²⁸Al in the d5/2–s1/2 shell model with a contact force, spin 0

²⁸Al is modelled as five protons and seven neutrons outside an inert ¹⁶O core, in the finite basis of the orbits 0d5/2 and 1s1/2 at ε = 0 and 0.9 MeV. They interact only through the contact force −C b³ δ(r₁ − r₂), for oscillator orbitals of length b, with C = 60 MeV for pairs of isospin 0 and 80 MeV for isospin 1. Bound E, the lowest of the 4 levels with spin I = 0.

Bounds are rounded outwards (lower ones down, upper ones up). Gaps come from the printed numbers.

Diagonal elements of the interaction V, in MeV:
d5/2–d5/2, J = 0…5: −4.00, −1.63, −0.91, −0.91, −0.38, −1.43
d5/2–s1/2, J = 2, 3: −0.48, −1.19 (T = 0) and −0.95, 0 (T = 1)
s1/2–s1/2, J = 0, 1: −3.25, −2.44
Between J = 0 pairs in d5/2, s1/2, V ≈ [−4.00, −1.37; −1.37, −3.25].

Average over all determinants of protons (d5/2)⁵, neutrons (d5/2)⁶ (s1/2)¹. Pair counts times means of the unrounded V, isospin 0 then 1, are 17.5·(−1.286) + 37.5·(−0.800) for d5/2–d5/2 and 2.5·(−0.893) + 8.5·(−0.397) for d5/2–s1/2. With Σε = 0.9, this centroid, taken without regard to spin, is −57.21.

H is the sum over 66 pairs of V + (ε₁ + ε₂)/11, whose lowest eigenvalues, with their (J, T), are at least −4.994 (0, 1), −2.729 (1, 0), −2.098 (0, 1), −1.719 (3, 0) and −1.531 (2, 1). So E ≥ 66·(−4.994) ≥ −329.61. By Yang's bound one pair state holds at most 12·6/(2·16) = 9/4 pairs, so filling the multiplets gives E ≥ (27/4)·(−4.994) + (27/4)·(−2.729) + (27/4)·(−2.098) + (63/4)·(−1.719) + 30·(−1.531) ≥ −139.30.

Minimizing ⟨H⟩ over two-body density matrices that obey necessary conditions gives a lower bound. Coupled to good angular momentum, the matrix has 16 entries, with ⟨I²⟩ = 0 and ⟨T²⟩ ≥ 2. D, Q and G require ⟨O†O⟩ ≥ 0 for O = aa, a†a† and a†a, and T1 and T2 require ⟨O†O + OO†⟩ ≥ 0 for a†a†a† and a†a†a, in blocks labelled by the rank and isospin of O. Where a row's optimum clearly violates a block not yet imposed, one is named. The last row gives up isospin averaging, to fix exactly Z = 5 valence protons.
conditions | blocks, largest size | E ≥ | gap | violated eigenvalue | time
D | 8, 2 | −244.39 | 6422% | G(1, 0): −16 | 10 ms
DQ | 16, 2 | −73.74 | 476% | G(1, 0): −0.66 | 20 ms
DG | 20, 3 | −69.54 | 330% | Q(3, 0): −0.27 | 20 ms
DQG | 28, 3 | −65.54 | 190% | T2(3/2, 1/2): −0.042 | 30 ms
+T1 | 40, 6 | −65.54 | 190% | T2(3/2, 1/2): −0.042 | 50 ms
+T2 | 55, 18 | −64.58 | 157% | – | 0.1 s
+sharp Z | 62, 36 | −61.79 | 60% | – | 0.3 s
From above, diagonalization (64 states, 40 ms) gives −60.08. So −61.79 ≤ E ≤ −60.08 MeV, with the lower bound from the +sharp Z row, whose own certificate isn't printed. Gaps to that upper bound are shares of 2.87 MeV, the trial state's gain below the centroid.

In the trial state, the DQG certificate's squares make up its gap of 5.46 MeV (T² 86%, Q 9%, G 5%). Of its 12 G blocks, these matter most. Listed, from unrounded values, are the lowest eigenvalue at the DQ optimum, the MeV lost if the block is dropped, its squares' value in the trial state, and the main transitions in its leading square (where that is well determined).
block | eigenvalue | loss | value | transitions
(1, 0) | −0.66 | 2.9 | 0 | –
(5, 0) | −0.17 | 0.94 | 0 | 100% d5/2→d5/2
(2, 0) | −0.35 | 0.88 | 0.17 | 53% s1/2→d5/2, 47% d5/2→s1/2
(3, 0) | −0.35 | 0.86 | 0.10 | 67% d5/2→d5/2, 18% s1/2→d5/2, 15% d5/2→s1/2

The orbits' occupations (uncertified), and the number of pairs in the fullest J = 0 isotriplet:
optimum | d5/2 | s1/2 | pairs
DQ | 9.32 | 2.68 | 5.76
DQG | 9.12 | 2.88 | 3.50
+T1 | 9.12 | 2.88 | 3.50
+T2 | 8.98 | 3.02 | 3.31
diagonalization | 8.51 | 3.49 | 3.00

The lowest level of each of these spins, with the same H, has these two lower bounds and upper bound:
I | DQG | +T2, proton number fixed exactly | E ≤
0 | −65.54 | −61.79 | −60.08
1 | −65.42 | −62.55 | −59.25
2 | −65.16 | −62.62 | −60.34
3 | −64.77 | −62.16 | −59.22
4 | −64.15 | −61.24 | −60.06
5 | −62.79 | −59.95 | −58.87
6 | −61.02 | −58.20 | −55.99
These figures can't order I = 0, 1, 3 or 4 against I = 2. Above the I = 2 level, I = 5 lies at 0.39 to 3.75 and I = 6 lies at 2.14 to 6.63 MeV.